Stark shift of ethyl selenocyanate at 3 kV/cm

Treat ethyl selenocyanate (SMILES CC[Se]C#N), with the dihedral C–C–Se–C near 180°, as a rigid rotor with principal axes a, b and c, ignoring nuclear spin and any torsion or inversion (whose tunnelling can average away a component of a real dipole). Its calculated dipole (B3LYP/def2-SVPD) is 4.86 D along the a axis and 0.29 D along the b axis. With no angular momentum about the field, a state is a function of the field's direction n = (x, y, z) in the frame (a, b, c). In GHz, with its rounded rotational constants, a coupling of 0.5034 per D·kV/cm and L = −i n×∇ on the unit sphere,

H = 7.74 L_x² + 1.93 L_y² + 1.57 L_z² − 7.34x − 0.44y.

Bound its lowest eigenvalue E, and how well 3 kV/cm orients the dipole. All claims are about this model, not about experiment.

Bounds, including derived ones and any figure marked "at least", are rounded outwards (lower ones down, upper ones up), and the field term's minimum is rounded down. Gaps and percentages come from the printed bounds.

The field term alone gives E ≥ −7.35318. To use the kinetic energy, take Barta's bound E ≥ min Hψ/ψ with ψ = exp(k·n). The linear part of this local energy is (3.5k_x − 7.34)x + (9.31k_y − 0.44)y, when k_z = 0, and the rest is −7.74(n×k)_x² − 1.93(n×k)_y² − 1.57(n×k)_z². Cancelling the linear part, with k ≈ (2.1, 0.0473, 0), proves E ≥ −8.51, worse than before. The better choice k = (1.13, 0.04, 0) has

Hψ/ψ ≈ −3.385x − 0.0676y − 0.0025x² + 0.1419xy − 2.0047y² − 2.4768z².

Add 2.477(x² + y² + z² − 1), which is zero, and complete the squares:

2.474(x + 0.02868y − 0.684)² + 0.4702(y + 0.03134)² + 0.000199z² − 3.6351.

Done in exact fractions, this gives E ≥ −3.636.

From above, k = (1.4, 0.04, 0) has |⟨n⟩| = coth 2|k| − 1/(2|k|) = 0.650409, with |k| = 1.40057, and energy (0.650409/1.40057)(1.75·1.4² + 4.655·0.04² − 7.34·1.4 − 0.44·0.04). Hence E ≤ −3.183.

For a convergent ladder, keep the spherical harmonics up to J, and within the rest replace the field term by its minimum, about −7.35318. That lowers H and leaves only shell J + 1 coupled; higher shells lie above 1.57(J + 2)(J + 3) − 7.35318. At J = 0 the coupled levels solve E = −7.34²/[3(−3.853 − E)] − 0.44²/[3(1.957 − E)], the rest of shell 1 lies at 2.317, and the bound is the least of all these.

J | lower | Ritz (upper) | gap/|E| | time
0 | −6.6 | 0 | 206% | 7 ms
1 | −3.62 | −2.83 | 25% | 6 ms
2 | −3.215 | −3.190 | 0.78% | 7 ms
3 | −3.20706 | −3.20673 | 0.010% | 10 ms
4 | −3.2069921 | −3.2069900 | 6.5×10⁻⁵% | 10 ms
5 | −3.2069918 | −3.2069917 | 3.1×10⁻⁶% | 10 ms

So the exponentials miss E by 13% from below and 0.75% from above, and the ladder passes them at J = 1 and J = 2. Second-order perturbation theory, −(7.34²/3.5 + 0.44²/9.31)/3 = −5.14, is too low by at least 1.9. Harmonic libration about the field, with quanta 4.805 and 5.356, gives half their sum less 7.35318, or −2.273, too high by at least 0.93. Taken alone, the dipole along a gives [−3.2029, −3.2028] and the dipole along b gives [−0.0069283, −0.0069282]; their sum is too low by at least 0.0027.

E is concave in the field, and its slope against the relative field is −√(7.34² + 0.44²)⟨cos⟩, for the angle between dipole and field. At 2.97 and 3.03 kV/cm it is at least −3.15939 and −3.25474, against at most −3.20699 midway. So (−3.15939 + 3.20699)/0.01 ≤ √(7.34² + 0.44²)⟨cos⟩ ≤ (−3.20699 + 3.25474)/0.01, and for ethyl selenocyanate ⟨cos⟩ lies in [0.6473, 0.6494]. The last Ritz state has ⟨n⟩ = (0.648, 0.019, 0), uncertified, for a dipole along (0.998, 0.06, 0). The next eigenvalue of this H, 3.5 above E without a field, lies in [4.565657, 4.565659] by the last row's matrices, which is 7.77264 to 7.77266 above it.

Gaps and ratios use the printed bounds unless stated. Intermediate decimals and uncertified values are each rounded from full precision. The comparisons with E use the table's best bounds, which are tighter than the worked exponentials'.